Weighted cluster bounds for the infinite-U Hubbard model on the triangular lattice at n = 1/2

Spin-½ electrons move on an infinite two-dimensional lattice, and the operators c are projected so that no site is doubly occupied. The bond vectors, in the lattice basis, are (1,0), (0,1), (1,1). Each site has six bonds.

  H = −Σ_bonds t T_ij,

with T_ij = Σ_σ (c†_iσ c_jσ + h.c.) and n_i = n_i↑ + n_i↓. Here t = 1. There are n = 1/2 electrons per site, and e is the ground-state energy per site. How well do clusters of 2 to 10 sites bound e from below?

Bounds are rounded outwards (lower ones down, upper ones up), and a tiny safety margin can shift even round values. Unless stated otherwise, gaps and percentages come from the printed numbers.

Single bonds. First write H as a sum of two-site operators h.
  3 per cell: h = −T_12. With N = 0 to 2 electrons the lowest levels are 0, −1 and 0.
A bond holds N = 1 on average, and that level lies on the levels' lower convex hull, so e ≥ 3 × [−1] = −3.0000.

Upper bounds come from trial states. Uncorrelated sites, filled at random, have energy 0. A Fermi sea with one fixed spin direction on each site (a net spin of 0.25 per site) gives e ≤ −0.9882. Separate strips holding 5/6 of the bonds, in matrix-product states of bond dimension 120, give e ≤ −1.1087. A gap is the distance from a lower bound to −1.1087, relative to the energy 1.1087 gained over the uncorrelated sites.

Anderson's clusters. Averaging a ground state over the lattice's symmetries keeps its energy and gives equivalent terms equal means. So if a cluster operator h has the same total coefficient, for each type of term, as one cell of H − μ Σ n_i, then e − 0.5μ = ⟨h⟩, which is at least the lowest level λ of h over all sectors of particle number and Sᶻ. Each bound has its own best μ, and a cluster's means refer to a mixture of the lowest states of h with the right density. The table gives the lower bound on e when each total is shared equally, and when the shares are optimized. Sites are named by position, so 10 is the site at (1,0).
row | sites | shape | bonds | largest sector | equal weights | optimized | gap | seconds
(a) | 00 01 11 | triangle | 3 | 6 | −2.0001 | −2.0001 | 80% | <0.1
(b) | 00 01 10 11 | two triangles | 5 | 12 | −2.0234 | −2.0001 | 80% | <0.1
(c) | 00 01 02 11 12 | three triangles | 7 | 30 | −1.7644 | −1.7396 | 57% | <0.1
(d) | 00 01 02 11 12 22 | four triangles | 9 | 90 | −1.6330 | −1.6161 | 46% | <0.1
(e) | 00 01 10 11 12 21 | four triangles | 9 | 90 | −1.7076 | −1.5789 | 42% | 0.1
(f) | 00 01 10 11 12 21 22 | six triangles | 12 | 210 | −1.5378 | −1.4572 | 31% | 0.2
(g) | 00 01 02 10 11 12 21 22 | seven triangles | 14 | 560 | −1.5570 | −1.4570 | 31% | 0.9
(h) | 00 01 02 10 11 12 21 22 23 | eight triangles | 16 | 1680 | −1.5242 | −1.4487 | 31% | 1
(i) | 00 01 02 10 11 12 13 21 22 23 | ten triangles | 19 | 4200 | −1.5327 | −1.4358 | 30% | 3
With equal weights (b), (g) and (i) each lose to some smaller cluster. Optimized, (f) with 7 sites beats every equal-weight row.

Number the sites as listed, from 1. Row (b) has bonds 12 13 14 24 34. Its optimized weights, at μ = 0, round to
  h = −2(T_12 + T_13 + T_24 + T_34)/4 − T_14.
With 0, 1, 2, … electrons the lowest levels are about 0.00, −1.62, −2.000, −1.50, 0.00. The proved minimum gives e ≥ −2.0001.

Row (d) has bonds 12 14 23 24 25 35 45 46 56. Its optimized weights, at μ = 0.77, round to
  h = −1.89(T_12 + T_14 + T_23 + T_35 + T_46 + T_56)/6 − 1.11(T_24 + T_25 + T_45)/3 − 0.12(n_1 + n_3 + n_6)/3 − 0.65(n_2 + n_4 + n_5)/3.
The levels are about 0.00, −1.28, −1.983, −2.001, −1.94, −1.53, −0.77. The proved minimum gives e ≥ −2.0011 + 0.77 × 0.5 = −1.6161.

Row (e) has bonds 12 13 14 24 25 34 36 45 46. Its optimized weights, at μ = 0.76, round to
  h = −0.19(T_12 + T_13)/2 − 0.5 T_14 − 1.09(T_24 + T_34)/2 − 0.07(T_25 + T_36)/2 − 1.15(T_45 + T_46)/2 − 0.18 n_1 − 0.28(n_2 + n_3)/2 − 0.14 n_4 − 0.16(n_5 + n_6)/2.
The levels are about 0.00, −1.41, −1.945, −1.960, −1.951, −1.88, −0.76. The proved minimum gives e ≥ −1.9600 + 0.76 × 0.5 = −1.5800. A separate certificate, not shown, has less rounded coefficients, and its own minimum over all particle numbers gives −1.5789.

Row (h) has bonds 12 14 15 23 25 26 36 45 47 56 57 58 68 69 78 89. In its certificate, at μ = 0.52, h is the sum over rows of the coefficient times the average of the operators.
operators | equal share | mean at equal shares (uncertified) | optimized coefficient, rounded
T_ij, total −3:
  T_12, T_78 | 1/8 | 0.50 | −0.11
  T_14, T_47 | 1/8 | 0.60 | −0.06
  T_15, T_57 | 1/8 | 0.52 | −0.74
  T_23, T_89 | 1/8 | 0.64 | −0.09
  T_25, T_58 | 1/8 | 0.40 | −0.79
  T_26, T_68 | 1/8 | 0.44 | −0.22
  T_36, T_69 | 1/8 | 0.55 | −0.17
  T_45 | 1/16 | 0.52 | −0.36
  T_56 | 1/16 | 0.35 | −0.46
n_i, total −0.52:
  n_1, n_7 | 2/9 | 0.49 | −0.12
  n_2, n_8 | 2/9 | 0.50 | −0.16
  n_3, n_9 | 2/9 | 0.53 | 0
  n_4 | 1/9 | 0.50 | −0.06
  n_5 | 1/9 | 0.47 | −0.1
  n_6 | 1/9 | 0.49 | −0.08
The levels are about 0.00, −1.12, −1.60, −1.673, −1.709, −1.709, −1.676, −1.60, −1.43, −0.52. The proved minimum gives e ≥ −1.7094 + 0.52 × 0.5 = −1.4494. A separate certificate with less rounded coefficients gives −1.4487. Equal weights let ⟨T_23⟩ exceed ⟨T_56⟩ by 0.29, and the optimum brings both to about 0.48.

Reweighting (h) gains 0.0755, or 18% of its gap at equal weights. By the unrounded bounds of separate runs, reweighting only T_ij gives 84% of that gain and only n_i gives 2%.

Result: −1.4358 ≤ e ≤ −1.1087, a gap of 30%. The lower bound comes from row (i), by a separate certificate that is not shown. The best mean-field energy found, −0.9882, is too high by 0.1205 to 0.4476.